Anticommutation bounds for the XY model in a field on a ring of 3 diamonds

With Pauli matrices X, Y, Z on 9 sites, H is the sum of
4XᵢXⱼ − YᵢYⱼ on i–j = 1–2, 1–3, 1–8, 1–9, 2–3, 2–4, 3–4, 4–5, 4–6, 5–6, 5–7, 6–7, 7–8, 7–9, 8–9
−Zᵢ on every site
Bound its lowest eigenvalue E₀.

Bounds, including those on the stars' eigenvalues, are rounded outwards (lower ones down, upper ones up). Percentages come from the printed bounds.

The 39 terms alone give E₀ ≥ −15×4 − 24×1 = −84. If strings P anticommute in pairs, (Σ cP)² = Σ c². Split H into such groups, and add up their minima:
  4X₁X₂ − Y₁Y₃ ≥ −√17
  −Y₁Y₂ + 4X₁X₉ ≥ −√17
  4X₁X₃ − Y₁Y₈ − Z₁ ≥ −√18
  4X₁X₈ − Y₁Y₉ ≥ −√17
  4X₂X₃ − Y₂Y₄ − Z₂ ≥ −√18
  −Y₂Y₃ + 4X₃X₄ − Z₃ ≥ −√18
  4X₂X₄ − Y₄Y₆ ≥ −√17
  −Y₃Y₄ + 4X₄X₆ − Z₄ ≥ −√18
  4X₄X₅ − Y₅Y₇ − Z₅ ≥ −√18
  −Y₄Y₅ + 4X₅X₇ ≥ −√17
  4X₅X₆ − Y₆Y₇ − Z₆ ≥ −√18
  −Y₅Y₆ + 4X₆X₇ ≥ −√17
  4X₇X₈ − Y₈Y₉ − Z₈ ≥ −√18
  −Y₇Y₈ + 4X₇X₉ − Z₇ ≥ −√18
  −Y₇Y₉ + 4X₈X₉ − Z₉ ≥ −√18
So E₀ ≥ −6×√17 − 9×√18 ≥ −62.923.

Halving some terms between two groups does better:
  4X₁X₂ − Y₂Y₃ − 0.5Z₂ ≥ −√17.25
  −Y₁Y₂ + 4X₂X₃ − 0.5Z₂ ≥ −√17.25
  4X₁X₃ − Y₃Y₄ − Z₃ ≥ −√18
  −Y₁Y₃ + 4X₁X₈ − Z₁ ≥ −√18
  −Y₁Y₈ + 4X₇X₈ − Z₈ ≥ −√18
  4X₁X₉ − Y₈Y₉ − 0.5Z₉ ≥ −√17.25
  −Y₁Y₉ + 4X₈X₉ − 0.5Z₉ ≥ −√17.25
  4X₂X₄ − Y₄Y₅ − 0.5Z₄ ≥ −√17.25
  −Y₂Y₄ + 4X₃X₄ − 0.5Z₄ ≥ −√17.25
  4X₄X₅ − Y₅Y₆ − 0.5Z₅ ≥ −√17.25
  4X₄X₆ − Y₆Y₇ − 0.5Z₆ ≥ −√17.25
  −Y₄Y₆ + 4X₆X₇ − 0.5Z₆ ≥ −√17.25
  4X₅X₆ − Y₅Y₇ − 0.5Z₅ ≥ −√17.25
  4X₅X₇ − Y₇Y₉ − 0.5Z₇ ≥ −√17.25
  −Y₇Y₈ + 4X₇X₉ − 0.5Z₇ ≥ −√17.25
So E₀ ≥ −12×√17.25 − 3×√18 ≥ −62.568.

Or split H into stars, each with the field on a site and half of each of its bonds. Their lowest eigenvalues are at least −8.146 for {1,4,7} and −6.187 for {2,3,5,6,8,9}, so E₀ ≥ −61.56.

From above, take a stabilizer state with X₁X₂ = X₁X₃ = X₁X₈ = X₁X₉ = X₂X₄ = X₄X₅ = X₄X₆ = X₅X₇ = −1. Then X₃X₄ = X₁X₂·X₁X₃·X₂X₄ = −1, X₆X₇ = X₄X₅·X₄X₆·X₅X₇ = −1, X₇X₈ = X₁X₂·X₁X₈·X₂X₄·X₄X₅·X₅X₇ = −1, X₇X₉ = X₁X₂·X₁X₉·X₂X₄·X₄X₅·X₅X₇ = −1, X₂X₃ = X₁X₂·X₁X₃ = +1 (frustrated), X₅X₆ = X₄X₅·X₄X₆ = +1 (frustrated) and X₈X₉ = X₁X₈·X₁X₉ = +1 (frustrated). The other 24 terms average 0, as each anticommutes with one of these (Y₁Y₂ with X₁X₃, Y₁Y₃ with X₁X₂, Y₁Y₈ with X₁X₂, Y₁Y₉ with X₁X₂, Y₂Y₃ with X₁X₂, Y₂Y₄ with X₁X₂, Y₃Y₄ with X₁X₃, Y₄Y₅ with X₂X₄, …). So E₀ ≤ −12×4 + 3×4 = −36.

Diagonalization certifies −37.66793 ≤ E₀ ≤ −37.66792. Relative to that upper bound, the groups are 66% off, the stars 63% and the stabilizer state 4.4%. A moment bound minimizes ⟨H⟩ requiring only ⟨O†O⟩ ≥ 0, for O in the span of 1 and:
  the 27 single Paulis (17 moments after symmetry): E₀ ≥ −51.001, 35% off
  the 39 terms, knowing only which anticommute (Lovász): E₀ ≥ −62.499, 66% off
  the terms, with their true products (52 moments): E₀ ≥ −39.393, 4.6% off
  + all strings on a site or bond (143 moments, 0.4 s): E₀ ≥ −37.908, 0.64% off
  + products of touching terms (257 moments, 2 s): E₀ ≥ −37.699, 0.083% off
  + products of any two terms (897 moments, 130 s): E₀ ≥ −37.6680, <0.001% off

Uncertified means of each type of term:
term | Lovász | last relaxation | a ground state
XX | −0.960 | −0.566 | −0.566
YY | 0.240 | 0.112 | 0.112
Z | 0.144 | 0.226 | 0.226